Relaxation rate of a facilitated spin chain

In equilibrium the sites of an infinite chain independently hold 0 or 1, with probabilities 2/3 and 1/3. Site i is redrawn at rate 1 if at least one of the sets {i + 1} and {i + 2, i + 3} holds only 1's, and is frozen otherwise. Bound the generator's gap Δ.

All bounds are rounded outwards (lower ones down, upper ones up).

Minus the generator is H = Σhᵢ, where hᵢ = g(1 − average over site i), and the rate g depends on the context, which is written with a dot for that site. A site with 111 on its right is always mobile, so that string can spread to free any site, and only constants are invariant.

On 2 free sites (in parentheses) between fixed ones, the nonzero blocks of H are
(00,01,10,11)011 (and 2 more with this spectrum): [[1,−1,0,0], [−2,3,0,−1], [0,0,1,−1], [0,−2,−2,4]]/3, characteristic polynomial x(x − 1)(3x² − 6x + 1), eigenvalues 0, (3 − √6)/3, 1, (3 + √6)/3
(00,01,10,11)110 (and 1 more with this spectrum): [[2,−1,−1,0], [−2,3,0,−1], [−2,0,3,−1], [0,−2,−2,4]]/3, eigenvalues 0, 1 (×2), 2
(01,11)000 (and 2 more with this spectrum): [[1,−1], [−2,2]]/3, eigenvalues 0, 1

On 3 free sites, the slowest blocks of H are
(000,001,010,011,100,101,110,111)011: [[1,−1,0,0,0,0,0,0], [−2,3,0,−1,0,0,0,0], [0,0,2,−1,0,0,−1,0], [0,−2,−2,5,0,0,0,−1], [0,0,0,0,1,−1,0,0], [0,0,0,0,−2,3,0,−1], [0,0,−2,0,0,0,3,−1], [0,0,0,−2,0,−2,−2,6]]/3, characteristic polynomial x(x − 1)²(3x² − 6x + 1)(9x³ − 36x² + 33x − 2), eigenvalues 0, 0.0652, (3 − √6)/3, 1 (×2), 1.29, …
(000,001,010,011,100,101,110,111)100 (and 1 more with this spectrum): [[1,−1,0,0,0,0,0,0], [−2,4,0,−1,0,−1,0,0], [0,0,2,−1,0,0,−1,0], [0,−2,−2,5,0,0,0,−1], [0,0,0,0,1,−1,0,0], [0,−2,0,0,−2,5,0,−1], [0,0,−2,0,0,0,3,−1], [0,0,0,−2,0,−2,−2,6]]/3, characteristic polynomial x(x − 1)(3x² − 6x + 1)(27x⁴ − 162x³ + 315x² − 216x + 32), eigenvalues 0, (3 − √6)/3, 0.201, 1, 1.12, …

Upper bounds. A test function Σₓe^(ikx)uₓ gives Δ ≤ f/S, its Dirichlet form over its variance, per site. Below, [w] is 1 where the string w occurs and 0 elsewhere. For u = [000000] at k = 0, f sums probability × rate × |change|² over one direction of each move that contributes: 00000(1→0)011 64/19683 × 2/3 × 4; 00000(1→0)1 32/2187 × 2/3 × 1; 10000(1→0)011 32/19683 × 2/3 × 1. S is the Fourier sum of the covariances at all distances, and both come from unrounded values. The best few distinct bounds from each length of string, with k the best multiple of π/2 or π/3 for each u:
u | mean | covariance at distance 0, 1, … | k | S | f | Δ ≤
[0] | 2/3 | 2/9 | 0 | 2/9 | 22/243 | 11/27
[00] | 4/9 | 20/81, 8/81 | 0 | 4/9 | 8/81 | 2/9
[10] | 2/9 | 14/81, −4/81 | π | 22/81 | 14/243 | 7/33
[000] | 8/27 | 152/729, 80/729, 32/729 | 0 | 376/729 | 16/243 | 6/47
[100] | 4/27 | 92/729, −16/729, −16/729 | π/2 | 124/729 | 56/2187 | 14/93
[0000] | 16/81 | 1040/6561, 608/6561, 320/6561, 128/6561 | 0 | 3152/6561 | 32/729 | 18/197
[00000] | 32/243 | 0.114, 0.0704, 0.0412, 0.0217, … | 0 | 7840/19683 | 64/2187 | 18/245
[000000] | 64/729 | 0.0801, 0.0508, 0.0313, 0.0183, … | 0 | 0.308 | 128/6561 | 0.0634
Optimizing u on 2, 3, 7, 9 sites (2, 4, 64, 256 parameters, 0.4 s) gives Δ ≤ 0.21211, 0.117, 0.0469, 0.0379.

Lower bounds. Let εₘ be the least nonzero level of m consecutive terms with the worst fixed boundary. Terms more than 3 apart commute, so their products are ≥ 0, and ‖h‖ ≤ 1. Squaring the block and adding its translates, as Knabe did, then gives Δ ≥ (mεₘ − 3²)/(m − 3), which no length below makes positive. More flexibly, a semidefinite program makes Σᵢⱼhᵢhⱼ/(m − |i − j|) − γΣhᵢ/m + Y⊗1 − 1⊗Y ≥ 0 on the block, where Y acts on the excited states of m − 1 terms, within each class of strings that they connect. Over all translates Y cancels and only distant products are missing, so H² ≥ γH and Δ ≥ γ.
m | largest matrix | εₘ ≥ | that boundary | unknowns in Y | γ | seconds
4 | 16 | 0.0642 | …011 | 161 | fails (≈ −0.12) | 0.05
5 | 32 | 0.0492 | …011 | 705 | fails (≈ −0.025) | 0.2
6 | 64 | 0.0416 | …011 | 2945 | fails (≈ −0.0034) | 6
7 | 128 | 0.0378 | …011 | – | not run | 0.05
8 | 256 | 0.0347 | …011 | – | not run | 0.2

So Δ ≤ 0.0379, and none of these lower bounds is positive.